Deep tunnelling of CD₃ in bromo(methyl)germane

The CD₃ group of bromo(methyl)germane (SMILES [CH3][GeH2][Br]) turns about its C–Ge bond. In cm⁻¹, on 2π-periodic functions,

H = −2.74 d²/dφ² + V, V = 445(1 − cos 3φ)/2 + 2(1 − cos 6φ)/2.

V was fitted to MP2/def2-TZVPP energies along a relaxed scan, and F = 2.74 comes from the reduced moment of inertia; the rounded numbers define H.

The ground state, of energy E₀, has period 2π/3. The lowest level whose state gains a phase exp(2πi/3) over that angle lies higher by δ. Bound δ without subtracting two energies. All claims are about this model, not about experiment.

Bounds on E₀, δ and the integrals M and R are rounded outwards (lower ones down, upper ones up), but the tabulated q± and ψ± to the nearest. Ratios, percentages and bounds on δ come from the printed numbers.

Put θ = 3φ, let ψ be the ground state, and write M = ∫ψ² dθ and R = ∫ψ⁻² dθ over one period. Write the other state as fψ, with f(θ + 2π) = exp(2πi/3)f(θ). Then δ = min 24.66∫ψ²|f′|²/∫ψ²|f|². Over any period f changes by √3|f|, so by Cauchy–Schwarz 3|f|² ≤ R∫ψ²|f′|², and δ ≥ 73.98/(MR). Since 4·2 < 445, V rises all the way from θ = 0 to π, and ψ falls. Now try f = 1 + (exp(2πi/3) − 1)t, with t(θ) = R⁻¹∫₀^θ ψ⁻². It has |f|² = 1 − 3t(1 − t), and ψ²t ≤ θ/R up to π, so ∫ψ²|f|² ≥ M − 3π²/R and δ ≤ 73.98/(MR − 3π²).

A rough E₀ is enough. With c = cos θ, exp(2c) has local energy 125.86 − 173.18c + 96.64c² ≥ 48.2, which is Barta's lower bound. The state cos^8(θ/2) has ⟨c⟩ = 8/9 and energy 24.66·8²/60 + 445/18 + 2·17/(9·10) ≈ 26.30 + 24.72 + 0.38. So 48.2 ≤ E₀ ≤ 51.5.

Start at the barrier top with ψ = 1, ψ′ = 0, and follow ψ″ = qψ, q = (V − E₀)/24.66, into the well. By Sturm's comparison a larger q makes ψ larger. On 4 steps of 45°, use q₊ = (max V − 48.2)/24.66 or q₋ = (min V − 51.5)/24.66, with values of ψ± at each step's end:

θ | V | q₋ | q₊ | ψ₋ | ψ₊
180° to 135° | 445.0 to 380.8 | 13.35 | 16.09 | 8.85 | 11.7
135° to 90° | 380.8 to 224.5 | 7.015 | 13.49 | 83.8 | 218
90° to 45° | 224.5 to 66.2 | 0.5948 | 7.149 | 286 | 2110
45° to 0° | 66.2 to 0.0 | −2.088 | 0.7287 | held | 7410

The first entries are cosh(3.654π/4) and cosh(4.011π/4). ψ₋ is held constant from the step on which it would turn down, since the true ψ keeps rising. Integrating exactly, M ≤ 2∫ψ₊² ≤ 3.84×10⁷ and R ≤ 2∫ψ₋⁻² ≤ 0.548, which already proves δ ≥ 3.51×10⁻⁶ cm⁻¹. The table refines the steps, and its starred rows use 51.178 ≤ E₀ ≤ 51.179, from 11 plane waves and a Schur complement.

steps | M | R | δ | upper/lower | time
4 | [186000, 3.84×10⁷] | [0.498, 0.548] | [3.51×10⁻⁶, 0.000799] | 230 | 1 ms
20 | [2190000, 6870000] | [0.4998, 0.5052] | [2.13×10⁻⁵, 6.76×10⁻⁵] | 3.2 | 2 ms
100 | [3310000, 4640000] | [0.5005, 0.5033] | [3.16×10⁻⁵, 4.47×10⁻⁵] | 1.41 | 8 ms
500 | [3590000, 4290000] | [0.5007, 0.5030] | [3.42×10⁻⁵, 4.12×10⁻⁵] | 1.20 | 40 ms
2500 | [3650000, 4220000] | [0.5007, 0.5030] | [3.48×10⁻⁵, 4.05×10⁻⁵] | 1.16 | 200 ms
2500* | [3704000, 3735000] | [0.502705, 0.502729] | [3.939×10⁻⁵, 3.974×10⁻⁵] | 1.0089 | 200 ms
20000* | [3717500, 3721500] | [0.5027153, 0.5027189] | [3.9543×10⁻⁵, 3.9587×10⁻⁵] | 1.0011 | 1.4 s

At 2500 steps the rough E₀ accounts for 94% of ln(upper/lower). In the end E₀ is known to 0.001 cm⁻¹ and δ to 4.4×10⁻⁸, or 0.11% of itself; subtraction would need both levels to 10 digits (uncertified, it gives 3.9564×10⁻⁵). Half a tunnelling period of the CD₃ group in bromo(methyl)germane is about 4.2×10⁻⁷ s. Mathieu's deep-well formula 147.96·√(2/π)·s^(3/4)·exp(−4√s), with s = 445/24.66 ≈ 18.0454 and the term 2(1 − cos 6φ)/2 ignored, gives 4.31×10⁻⁵, or 1.09 times the lower bound.

Gaps and ratios use the printed bounds unless stated. Intermediate decimals and uncertified values are each rounded from full precision. The final bounds are the row with 20000 steps, and the worked staircase is the first row.